Barta's bound for the XXZ model on a rectified triangular prism

For 9 spins 1/2, H = Σ (−SᵢˣSⱼˣ − SᵢʸSⱼʸ + 0.5 SᵢᶻSⱼᶻ) over 18 bonds: the path 1–2–…–9, 1–3, 1–5, 1–6, 2–6, 2–7, 3–8, 4–8, 4–9, 5–9, 7–9. Bound the lowest energy E with total Sᶻ = 1/2, and the step from E to the lowest energy with Sᶻ = 3/2.

Bounds are rounded outwards (lower ones down, upper ones up) unless marked “about”, and the stars' minima are rounded down. Errors and the step's range come from the printed bounds.

Every exchange element is −1/2, though the graph has odd loops, so E ≥ min Hψ/ψ for any ψ > 0 on the 126 configurations with 4 spins down. If a counts antiparallel bonds, ψ = 1 has Hψ/ψ = 2.25 − 0.75a. As a is at most 12 and averages 18×2×4×5/(9×8) = 10, −6.75 ≤ E ≤ −5.250.

Take ψ = tᵃ with t = 1.18. Exchanging an antiparallel bond's spins adds −½t^(the change in a) to the diagonal energy. The worst configuration at each a:
a | configurations | down spins of the worst | Hψ/ψ
12 | 39 | {2,4,5,7} | −0.75 − ½(6 + 6t⁻²) ≥ −5.905
10 | 54 | {2,4,6,7} | −0.25 − ½(6t² + 4t⁻²) ≥ −5.864
8 | 27 | {1,2,3,4} | 0.25 − ½(2t⁴ + 4t² + 2) ≥ −5.474
6 | 6 | {1,2,3,6} | 0.75 − ½(4t⁴ + 2t²) ≥ −4.520
So E ≥ −5.905. Raising t worsens the row a = 10, and lowering it a = 12. Numerically, those values of a hold 35% and 56% of the true state's weight.

For comparison, a star of d bonds with Sᶻ = m has its lowest level at −Δ/4 − ½√((d+1)²/4 + (Δ² − 1)m²) if |m| ≤ (d − 1)/2, where Δ = 0.5 is the zz coupling. Its polarized states, at Δd/4, lie higher. H is half the sum of the stars of 4 bonds around every site, with the minima −0.125 − ½√(2.5² − 0.75×0.5²), so E ≥ ½(−9×1.357) = −6.1065.

The eigenvector certifies −5.64399 ≤ E ≤ −5.64398. Barta's and Rayleigh's bounds, each optimized, with parameters counted after symmetry and errors relative to that upper end:
  tᵃ (1 parameter): −5.887 (4.3%) and −5.633 (0.19%)
  a factor per bond and site (3 parameters): −5.852 (3.7%) and −5.6383 (0.10%)
  + pairs at distance 2 (5 parameters): −5.733 (1.6%) and −5.6425 (0.026%)
Rayleigh's best t is about 1.215, and at its unrounded value Barta's bound is about −6.0.

With 3 spins down, such functions give [−4.933, −4.8199]. So by them alone the step lies between −4.933 + 5.6425 = 0.7095 and −4.8199 + 5.733 = 0.9131. That sector's eigenvector certifies [−4.82162, −4.82161], and the two eigenvectors narrow the difference to [0.82236, 0.82238].